Blume–Capel model on the pyrochlore lattice, with J₁, J₂, J₃, J₃′ and D

The infinite pyrochlore lattice has sites (0,0,0), (1,1,0), (1,0,1), (0,1,1), repeated with periods (2,2,0), (2,0,2) and (0,2,2), with metric R² = x² + y² + z². Each site has a spin S = 0 or ±1, and H = Σ J SᵢSⱼ + Σ D Sᵢ², counting each pair once, with couplings labelled by symmetry class.

class | R² | example | pairs per site
1 | 2 | (0,0,0) to (1,1,0) | 3
2 | 6 | (0,0,0) to (2,−1,1) | 6
3 | 8 | (0,0,0) to (−2,2,0), no site at its midpoint | 3
3′ | 8 | (0,0,0) to (2,2,0), a site at its midpoint | 3

Bound the ground-state energy per site, E₀, for (J₁, J₂, J₃, J₃′, D) = (−5, 1, 1, −1, 10), (−5, 1, 1, 1, 3) and (6, 3, 3, −3, 11).

With spatial averages Q = ⟨S²⟩ and C = ⟨SᵢSⱼ⟩, the energy per site is E = 3J₁C₁ + 6J₂C₂ + 3J₃C₃ + 3J₃′C₃′ + DQ. An inequality that holds in every state of a small cluster can be averaged over all the cluster's symmetry images. That makes it a linear constraint on these moments in any configuration, periodic or not. Below, a, b, c, … are the values on a cluster's sites, in order, and brackets give the classes of their pairs. Each step adds a constraint that the last optimum violates, and minimizes E again. The steps were picked from a wider search, with the final certificate known.

For (−5, 1, 1, −1, 10), E = 10Q − 15C₁ + 6C₂ + 3C₃ − 3C₃′. Term by term, E ≥ −27 at the moments (Q, C₁, C₂, C₃, C₃′) = (0, 1, −1, −1, 1).
On the pair a (0,0,0), b (1,1,0) [in class 1], the integer N = a−b has ⟨N⟩ = 0 and ⟨N²⟩ = 2Q − 2C₁, so N(N−1) ≥ 0 gives L₁ = Q − C₁ ≥ 0. It was −1 at the last optimum; now linear programming gives E ≥ −17 at (1, 1, −1, −1, 1).
On the triangle a (−1,−1,0), b (0,0,0), c (1,0,1) [ab, bc in class 1; ac in 2], a² + 2b² + c² − 3ab + 2ac − 3bc ≥ 0 in all 3³ states, so L₂ = 2Q − 3C₁ + C₂ ≥ 0. It was −2; now E ≥ −7 at (0, −1/3, −1, −1, 1).
On (0,0,0), (2,2,0) [in class 3′], (a−b)(a−b−1) ≥ 0 gives L₃ = Q − C₃′ ≥ 0. It was −1, but (1, 1/3, −1, −1, 1) still reaches −7.
On the sites of L₂, −ab + ac − bc ≥ −1 in all 3³ states, so L₄ = 1 − 2C₁ + C₂ ≥ 0. It was −2/3; now E ≥ −11/2 at (1/2, 0, −1, −1, 1/2).
On (0,0,0), (−2,2,0) [in class 3], a² + b² + 2ab ≥ 0 in all 3² states, so L₅ = Q + C₃ ≥ 0. It was −1/2; now E ≥ −5 at (1, 1, 1, −1, 1).
On the rectangle a (−2,1,−1), b (0,0,0), c (−2,2,0), d (0,1,1) [ac, bd in 1; ab, cd in 2; ad, bc in 3], N = b+c−a−d has ⟨N⟩ = 0 and ⟨N²⟩ = 4Q − 4C₁ − 4C₂ + 4C₃, so N(N−1) ≥ 0 gives L₆ = Q − C₁ − C₂ + C₃ ≥ 0. It was −2; now E ≥ −13/3 at (2/3, 1/3, −1/3, −2/3, 2/3).
On the rectangle a (2,1,−1), b (0,0,0), c (2,2,0), d (0,1,1) [ac, bd in 1; ab, cd in 2; ad, bc in 3′], N = c+d−a−b has ⟨N⟩ = 0 and ⟨N²⟩ = 4Q − 4C₁ + 4C₂ − 4C₃′, so N(N−1) ≥ 0 gives L₇ = Q − C₁ + C₂ − C₃′ ≥ 0. It was −2/3; now E ≥ −7/3 at (2/3, 1/3, −1/3, −2/3, 0).
On the regular tetrahedron a (0,0,0), b (2,2,0), c (2,0,2), d (0,2,2) [bc, bd, cd in 3; ab, ac, ad in 3′], b² + c² + d² − ab − ac − ad + 2bc + 2bd + 2cd ≥ 0 in all 3⁴ states, so L₈ = Q + 2C₃ − C₃′ ≥ 0. It was −2/3; now E ≥ −3/2 at (3/4, 1/2, 0, −1/4, 1/4).
The certificate is E + 3/2 = (13/4)L₂ + (3/2)L₄ + (1/2)L₆ + (7/4)L₇ + (5/4)L₈, in which no term is negative. From above, a search of periodic cells suggests S = 0 where x + y − z ≡ 2, 6 mod 8; S = −1 for 0; otherwise S = +1 (8-site cell). Per cell SᵢSⱼ sums to 12 over 24, 0 over 48, −6 over 24 and 6 over 24 pairs, which matches the optimum, so E₀ = −3/2.
Relative to the ordering energy (a uniformly random configuration’s energy minus this one’s), 20/3 + 3/2 = 49/6, the gap went 312%, 190%, 67%, 67%, 49%, 43%, 35%, 10%, 0, and dropping one constraint reopens it to 27% (L₂), 6.1% (L₄), 6.1% (L₆), 12% (L₇) or 10% (L₈). For general couplings the multipliers are (6J₁ + 24J₂ + 3J₃ + 21J₃′ + 5D)/8 on L₂, (3J₃ − 6J₁ − 3J₃′ − 3D)/4 on L₄, (−6J₁ − 24J₂ − 3J₃ − 9J₃′ − D)/4 on L₆, (−6J₁ − 24J₂ − 15J₃ − 33J₃′ − D)/8 on L₇ and (6J₁ + 24J₂ + 15J₃ + 9J₃′ + D)/8 on L₈. Varying J₃′ alone, the proof holds for −19/9 ≤ J₃′ ≤ −7/9. Below −19/9 the structure is beaten by S = −1 everywhere, with moments (1, 1, 1, 1, 1).

For (−5, 1, 1, 1, 3), E = 3Q − 15C₁ + 6C₂ + 3C₃ + 3C₃′. With L₁ to L₈, E ≥ −10 at (2/3, 1/3, −1/3, −2/3, −1).
On (0,0,0), (1,1,0), (2,2,0) [ab, bc in 1; ac in 3′], −ab + ac − bc ≥ −1 in all 3³ states, so L₉ = 1 − 2C₁ + C₃′ ≥ 0. It was −2/3; now E ≥ −9 at (1/2, 0, −1, −1/2, −1).
On a (1,1,0), b (2,2,0), c (1,0,1), d (0,1,1), e (2,0,2), f (0,2,2), add these lines, whose means follow the arrows:
  a² + b² + c² + d² + e² + f² → 6Q
  −3(ab + ac + ad + cd + ce + df) → −18C₁
  2(ae + af + bc + bd + cf + de) → 12C₂
  2(be + bf + ef) → 6C₃
Over 3⁶ states the least sum is −6, so L₁₀ = 1 + Q − 3C₁ + 2C₂ + C₃ ≥ 0. It was −1; now E ≥ −6 at (1/4, 0, −1/2, −1/4, −1).
The certificate is E + 6 = 3L₉ + 3L₁₀. Take S = −1 where y ≡ 0, 1 mod 4; otherwise S = +1 (8-site cell). Per cell SᵢSⱼ sums to 8 over 24, −16 over 48, −8 over 24 and −8 over 24 pairs, and the moments are (1, 1/3, −1/3, −1/3, −1/3), so E₀ = −6.
Relative to the ordering energy, 2 + 6 = 8, the gap went 50%, 38%, 0, and dropping one constraint reopens it to 38% (L₉) or 38% (L₁₀). The simpler choice of S = 0 everywhere has moments (0, 0, 0, 0, 0), so the certificate's nonzero terms are L₉ = 1 and L₁₀ = 1, and it lies 3·1 + 3·1 = 6 above the lower bound.

For (6, 3, 3, −3, 11), E = 11Q + 18C₁ + 18C₂ + 9C₃ − 9C₃′. With L₁ to L₁₀, E ≥ −36 at (0, −1, −1, 0, 0).
On the sites of L₁, a² + b² + 2ab ≥ 0 in all 3² states, so L₁₁ = Q + C₁ ≥ 0. It was −1; now E ≥ −34 at (1, −1, −1, 0, 1).
On (0,0,0), (2,2,0), (2,0,2) [bc in 3; ab, ac in 3′], (b+c−2a)(b+c−2a−1) ≥ 0 gives L₁₂ = 3Q + C₃ − 4C₃′ ≥ 0. It was −1; now E ≥ −229/7 at (1, −1, −1, −1/7, 5/7).
On the sites of L₈, 2a² − 2ab − 2ac − 2ad + bc + bd + cd ≥ −1 in all 3⁴ states, so L₁₃ = 1 + 2Q + 3C₃ − 6C₃′ ≥ 0. It was −12/7; now E ≥ −31 at (1, −1, −1, −1/3, 1/3).
On the sites of L₁₀, add:
  2(a² + c² + d²) → 6Q
  4(ac + ad + cd) + 2(ab + ce + df) → 18C₁
  2(ae + af + bc + bd + cf + de) → 12C₂
  be + bf + ef → 3C₃
Over 3⁶ states the least sum is −1, so L₁₄ = 1 + 6Q + 18C₁ + 12C₂ + 3C₃ ≥ 0. It was −24; now E ≥ −23/5 at (1, 1/15, −3/5, −1/3, 1/3).
On a (0,0,0), b (1,1,0), c (2,2,0), d (1,0,1), e (0,1,1), f (2,0,2), g (0,2,2), add:
  2a² + b² + c² + d² + e² + f² + g² → 8Q
  2(bc + bd + be + de + df + eg) − 3(ab + ad + ae) → 3C₁
  2(bf + bg + cd + ce + dg + ef) → 12C₂
  2(cf + cg + fg) → 6C₃
  −3(ac + af + ag) → −9C₃′
Over 3⁷ states the least sum is 0, so L₁₅ = 8Q + 3C₁ + 12C₂ + 6C₃ − 9C₃′ ≥ 0. It was −4; now E ≥ −11/5 at (1, −1/5, −1/5, −1/3, 1/3).
On the sites of L₁₅, add:
  b² + c² + d² + e² + f² + g² → 6Q
  2(bc + bd + be + de + df + eg) − (ab + ad + ae) → 9C₁
  2(bf + bg + cd + ce + dg + ef) → 12C₂
  2(cf + cg + fg) → 6C₃
  −(ac + af + ag) → −3C₃′
Over 3⁷ states the least sum is 0, so L₁₆ = 2Q + 3C₁ + 4C₂ + 2C₃ − C₃′ ≥ 0. It was −2/5; now E ≥ −7/4 at (1, −1/4, −1/4, 1/6, 7/12).
On the sites of L₁₅, add:
  bc + bd + be + de + df + eg − (ab + ad + ae) → 3C₁
  bf + bg + cd + ce + dg + ef → 6C₂
  cf + cg + fg → 3C₃
  −(ac + af + ag) → −3C₃′
Over 3⁷ states the least sum is −3, so L₁₇ = 1 + C₁ + 2C₂ + C₃ − C₃′ ≥ 0. It was −1/6; now E ≥ −12/7 at (6/7, −5/21, −4/21, 1/7, 11/21).
The certificate is E + 12/7 = (3/4)L₁₃ + (3/4)L₁₄ + (5/14)L₁₅ + (15/14)L₁₆ + (3/14)L₁₇. Take S = −1 at (3,2,−3), (2,0,−2), (3,0,−1), (1,2,−1), (0,0,0), (2,2,0), (1,5,0), (0,−3,1), (3,−2,1), (1,0,1), (0,2,2), (1,3,2), (2,4,2), (3,5,2), (2,−3,3), (1,−2,3), (0,−1,3), (1,1,4), (3,3,4), (0,4,4), (2,−1,5), (0,1,5), (3,1,6), (2,1,7); S = +1 at (3,1,−2), (1,3,−2), (0,−1,−1), (2,1,−1), (0,−4,0), (3,−1,0), (1,1,0), (0,1,1), (2,3,1), (1,4,1), (2,−4,2), (3,−3,2), (0,−2,2), (1,−1,2), (1,2,3), (0,3,3), (3,4,3), (2,5,3), (2,−2,4), (0,0,4), (1,0,5), (3,2,5), (2,0,6), (3,0,7); otherwise S = 0, with periods (4,0,0), (0,6,6), (0,6,−6) (72-site cell). Per cell SᵢSⱼ sums to −48 over 216, −48 over 432, 24 over 216 and 96 over 216 pairs, and the moments are (2/3, −2/9, −1/9, 1/9, 4/9), so −12/7 ≤ E₀ ≤ −5/3. The gap, (3/14)·(2/9) = 1/21, comes from L₁₇ = 2/9. The search did not close it.
Relative to the ordering energy, 22/3 + 5/3 = 9, the gap went 381%, 359%, 345%, 326%, 33%, 5.9%, 0.93%, 0.53%, and dropping one constraint widens it to 11% (L₁₃), 59% (L₁₄), 5.4% (L₁₅), 4.1% (L₁₆) or 0.93% (L₁₇). The simpler choice of S = 0 at (0,0,0), (1,0,1), (0,2,6), (1,2,7); S = −1 at (4,0,0), (1,1,0), (5,1,0), (2,2,0), (3,3,0), (1,3,2), (1,2,3), (1,1,4), (1,0,5), (1,3,6); otherwise S = +1, with periods (2,0,2), (0,4,0), (6,0,−6) (24-site cell) has moments (5/6, −5/18, −2/9, 5/9, 13/18), so the certificate's nonzero terms are L₁₆ = 1/3 and L₁₇ = 1/9, and it lies (15/14)·(1/3) + (3/14)·(1/9) = 8/21 above the lower bound.

The searches whose results were kept took 1 s.